C–H stretches of fluoroethylene with 3 quanta

In fluoroethylene (SMILES C=CF), take 2 C–H bonds that share their C atom, namely those of the CH₂ group, and no other motion. With Δrᵢ a bond's extension and Morse parameters a = (1.9, 1.91) Å⁻¹, let xᵢ = aᵢΔrᵢ ∈ ℝ, pᵢ = −i∂/∂xᵢ and yᵢ = 1 − exp(−xᵢ). Masses, angles and B3LYP/def2-SVP force constants, rounded, give in cm⁻¹

H = 65.5p₁² + 66.1p₂² − 4.97p₁p₂ + 39900y₁² + 39200y₂² − 20y₁y₂.

With eigenvalues E₀ ≤ E₁ ≤ … counted by multiplicity, enclose the cluster E₆ to E₉, in which the bonds share 3 quanta. All claims are about this model, not about experiment.

Bounds, including derived ones and the highest Ritz value, are rounded outwards (lower ones down, upper ones up), and the fraction paid for each cross term is rounded up. Percentages come from the printed numbers.

Uncoupled, the Morse levels are 3233.234(v + ½) − 65.5(v + ½)² for bond 1 and 3219.391(v + ½) − 66.1(v + ½)² for bond 2. In products of those states the cluster's diagonal energies are 12107.1 for |30⟩; 12353.9 for |21⟩; 12337.7 for |12⟩; 12058.3 for |03⟩. Moving one quantum gives elements such as ⟨30|H|21⟩ = −93.3, ⟨21|H|12⟩ = −107.8 and ⟨12|H|03⟩ = −93.2; for harmonic bonds 1 and 2 with a single quantum it would be −2.485·24.52 − 10/24.52 = −61.3, where 24.52 is the geometric mean of √(39900/65.5) and √(39200/66.1). The eigenvalues of this block are the usual local-mode estimate, and are not bounds.

To count levels, pay for each cross term out of its two squares (2|ab| ≤ a² + b²). That leaves 0.962 of the pᵢ² terms and 0.999 of the yᵢ² terms, so H is at least a sum of Morse oscillators with levels 3169.621(v + ½) − 63.011(v + ½)² for bond 1 and 3156.051(v + ½) − 63.5882(v + ½)² for bond 2. It gives E₆ ≥ 11836.2, which is 185 too low. But it has just 10 states with at most 3 quanta, and the lowest of the others, |04⟩, proves E₁₀ ≥ 14483.6.

That is 2008 above the highest Ritz value in those 10 products, 12475.48, so Temple's inequality, with that Ritz vector's variance, gives E₉ ≥ 12466.73. For the other levels it would divide by spacings inside the cluster. Lehmann's method needs only the outer gap: if (H − λ)(H − 14483.6) is negative on a j-dimensional space, then E_(10−j) > λ. The table gives the distance between Lehmann's and Ritz's bounds before rounding (but with their floating-point margins), for three levels and for the widest in the cluster, which is also given relative to the cluster's spread of 451.

quanta in the basis | functions | E₀ | E₆ | E₉ | widest | widest/spread | time
≤ 3 | 10 | 0.0018 | 5.7 | 8.7 | 9.2 | 2.0% | 20 ms
≤ 5 | 21 | 1.6×10⁻⁵ | 1.1 | 0.48 | 1.2 | 0.27% | 20 ms
≤ 7 | 36 | 4.8×10⁻⁷ | 0.019 | 0.011 | 0.019 | 0.0042% | 20 ms
≤ 9 | 55 | 1.7×10⁻⁷ | 0.00056 | 0.00036 | 0.00058 | 0.00013% | 40 ms

The best enclosures are 3192.85181 ≤ E₀ ≤ 3192.85182 and the following. The last column is the Ritz state's weight on products with all quanta in one bond, uncertified.

level | enclosure | block's eigenvalue | which is | weight
E₆ | [12021.1922, 12021.1928] | 12023.23 | too high | 0.86
E₇ | [12072.5836, 12072.5842] | 12074.74 | too high | 0.90
E₈ | [12281.9793, 12281.9800] | 12284.58 | too high | 0.19
E₉ | [12472.2809, 12472.2813] | 12474.48 | too high | 0.05

The same calculation encloses the lower clusters. The lowest 2 levels of a cluster span [116.21, 116.22] with 1 quantum, [72.624, 72.625] with 2 and [51.390, 51.392] with 3. So for these C–H bonds the span provably shrinks from 1 to 3 quanta.

Gaps and ratios use the printed bounds unless stated. Intermediate decimals and uncertified values are each rounded from full precision.